Stability against breakup of charges (+1, +3, −1, −3) of masses (1.5, 1, 1, 1) in a plane

Four point charges move in a continuous plane, with H = Σ pᵢ²/2mᵢ + Σᵢ<ⱼ qᵢqⱼ/rᵢⱼ and ħ = 1. Particles 1 to 4 have charges +1, +3, −1, −3 and masses 1.5, 1, 1, 1. E is the bottom of the spectrum, at zero total momentum. Labels such as 13 name groups of particles. Is there a bound state, and by how much?

All bounds are rounded outwards (lower ones down, upper ones up). Percentages come from the printed numbers and, except the first trial function's, are rounded down.

By the HVZ theorem the continuum starts at the lowest breakup into two fragments. A trial energy proves binding only against lower bounds on those. A fragment with no attraction counts as 0, and a pair with attraction −g/r and ν = 1/mᵢ + 1/mⱼ has −2g²/ν. Triples are bounded below by a verified local energy (Barta) or by their pairs. Upper bounds come from Gaussians or from their own breakups. Rounded outwards:
13: g = 1, ν = 5/3, energy −1.2
14: g = 3, ν = 5/3, energy −10.8
23: g = 3, ν = 2, energy −9
24: g = 9, ν = 2, energy −81
123: [−9.0138, −9.0000], not shown to be below its pair 23
124: [−81.3076, −81.0000], not shown to be below its pair 24
134: [−10.8153, −10.8000], not shown to be below its pair 14
234: [−81.3421, −81.0000], not shown to be below its pair 24

The breakups are:
fragments | their charges | energy
13 + 24 | 0, 0 | −82.2
234 + 1 | −1, +1 | [−81.3421, −81.0000]
124 + 3 | +1, −1 | [−81.3076, −81.0000]
14 + 23 | −2, +2 | −19.8
134 + 2 | −3, +3 | [−10.8153, −10.8000]
123 + 4 | +3, −3 | [−9.0138, −9.0000]
12 + 34 | +4, −4 | 0
The lowest is 13 + 24.

A first trial function is exp(−Σ aᵢⱼrᵢⱼ²), with a₁₃ = 0.55, a₁₄ = 0.034, a₂₃ = 0.024, a₂₄ = 32 and the rest zero. Its kinetic energy is Σaν ≈ (0.55 × 5/3 + 0.034 × 5/3 + 0.024 × 2 + 32 × 2) ≈ 65.0. Each ⟨1/r⟩ is √(2π/Ω), where Ω is the pair's resistance in a network of conductances aᵢⱼ: Ω₁₂ = 17.56, Ω₁₃ = 1.773, Ω₁₄ = 17.55, Ω₂₃ = 17.86, Ω₂₄ = 0.03124, Ω₃₄ = 17.86. The potential energy is 3 × 0.5982 − 1.883 − 3 × 0.5983 − 3 × 0.5931 − 9 × 14.18 + 3 × 0.5931 ≈ −129.5. The total, about −64.5, is 22% short of −82.2000.

Sums of such Gaussians, with every aᵢⱼ locally optimized as a random search adds terms, under a growing cap on their widths, give in ball arithmetic the upper bounds U. Margins are relative, and rounded down.
Gaussians | U | margin below −82.2000 | seconds
1 | −64.55 | −21.5% | 0.06
3 | −80.85 | −1.65% | 0.2
8 | −82.02 | −0.219% | 0.5
20 | −82.1399 | −0.0732% | 1.0
60 | −82.1807 | −0.0235% | 2.4
200 | −82.2050 | 0.00608% | 7.5

U first passes −82.2000 with 200 Gaussians. The system is bound, by at least 0.00500. A separate splitting of H into triples gives E ≥ −83.05, so the binding energy is at most 0.850.

In the last trial state (⟨1/r⟩ is rounded so as to raise the energy, and ⟨r⟩ is uncertified):
pairs | qᵢqⱼ | ⟨1/r⟩ | ⟨r⟩ | ⟨r⟩ of the pair alone
12 | +3 | 0.54810 | 4.28 | –
13 | −1 | 2.4049 | 0.830 | 0.833
14 | −3 | 0.56833 | 4.28 | 0.278
23 | −3 | 0.54510 | 4.31 | 0.333
24 | −9 | 17.988 | 0.111 | 0.111
34 | +3 | 0.52999 | 4.31 | –